Bottom of the lowest band, from local energies, in a rectangular lattice with plane group p2mg

A particle in the infinite continuum has H = −∇² + V, where

V = −0.3 C₁ + 0.2 C₂
C₁ = cos y
C₂ = sin x sin y

The coordinates are the phases bᵢ·r of the cell's reciprocal basis, so ∇² = ∂x² + 2∂y², with energies in units of ħ²b₁²/2m. Reciprocal vectors G = (h, j) have integer entries, and |G|² = h² + 2j². Bound the least energy E₀, which is measured from V's mean.

Bounds are rounded outwards (lower ones down, upper ones up). Percentages come from the printed numbers.

Term by term V ≥ −(0.3×1 + 0.2×1) = −0.5, and subdividing the cell proves V ≥ v = −0.361. To improve on E₀ ≥ −0.361, write H = (∇ + ∇S)†·(∇ + ∇S) + ε, with S real and periodic. Here ε = V + ∇²S − |∇S|² is the local energy of exp(−S). The first term is nonnegative and annihilates exp(−S), so min ε ≤ E₀ ≤ max ε (Barta).

Build S from C₁ and C₂. Each symmetrized wave C below has −∇²C = tC, so its coefficient in ∇Cᵢ·∇Cⱼ is that in CᵢCⱼ times (tᵢ + tⱼ − t)/2.

wave | t | size at most
C₁ | 2 | 1
C₂ | 3 | 1
C₃ = cos 2x | 4 | 1
C₄ = cos 2y | 8 | 1
C₅ = sin x sin 2y | 9 | 1
C₆ = cos 2x cos 2y | 12 | 1

C₁² = 1/2 + (1/2) C₄, so |∇C₁|² = 1 − C₄
C₁C₂ = (1/2) C₅, so ∇C₁·∇C₂ = −C₅
C₂² = 1/4 − (1/4) C₃ − (1/4) C₄ + (1/4) C₆, so |∇C₂|² = 3/4 − (1/4) C₃ + (1/4) C₄ − (3/4) C₆

For S = s₁C₁ + s₂C₂, ε has mean −s₁² − 0.75 s₂², and its terms include C₁ times −0.3 − 2 s₁ and C₂ times 0.2 − 3 s₂.

The coefficients −0.15 and 1/15 would make ∇²S cancel V. Tuned for a term-by-term estimate, S = −0.15 C₁ + 0.067 C₂ gives
ε = −0.02586675 − 0.001 C₂ + 0.00112225 C₃ + 0.02137775 C₄ − 0.0201 C₅ + 0.00336675 C₆.
The waves add up to at most 0.04697 in size, so E₀ ≥ −0.0729.

Tuned for the true minimum, S = −0.14 C₁ + 0.064 C₂ gives
ε = −0.022672 − 0.02 C₁ + 0.008 C₂ + 0.001024 C₃ + 0.018576 C₄ − 0.01792 C₅ + 0.003072 C₆.
At (π/2, 3π/2), ε ≈ −0.0472, and subdivision proves −0.0509 ≤ ε ≤ 0.022 everywhere.

Since min ε is concave in S, it can be maximized numerically, and then proved by subdivision. The listed waves join S in order of their terms' sizes in the last ε above. The shortfall is measured from the upper end of −0.02556211 ≤ E₀ ≤ −0.02556210, which Ritz's method and a Schur complement give in 493 fully symmetric functions (the ground state is positive, so it has that symmetry).

waves in S | rounded coefficients of C₁, C₂ | E₀ ≥ | relative shortfall | time
C₁ and C₂ | −0.14, 0.063 | −0.0499 | 95% | 27 ms
+ C₄, C₅ | −0.15, 0.066 | −0.0299 | 17% | 53 ms
+ C₃, C₆ | −0.15, 0.066 | −0.0275 | 7.6% | 40 ms
+ 6 more from the previous row's ε | −0.15, 0.066 | −0.02570 | 0.54% | 63 ms
+ 12 more from the previous row's ε | −0.15, 0.066 | −0.02556268 | 0.0023% | 0.2 s

Add one wave to C₁ and C₂ and optimize again. C₃ with a rounded coefficient of 0.00053 gives E₀ ≥ −0.0480 (removing 7.8% of the shortfall), C₄ with 0.0018 gives −0.0449 (21%), C₅ with −0.00096 gives −0.0457 (17%) and C₆ with −0.00020 gives −0.0485 (5.8%).

Second-order perturbation theory gives −0.3²×(1/2)/2 − 0.2²×(1/4)/3 ≈ −0.025833, which is provably too low, by about 1.1% of |E₀|.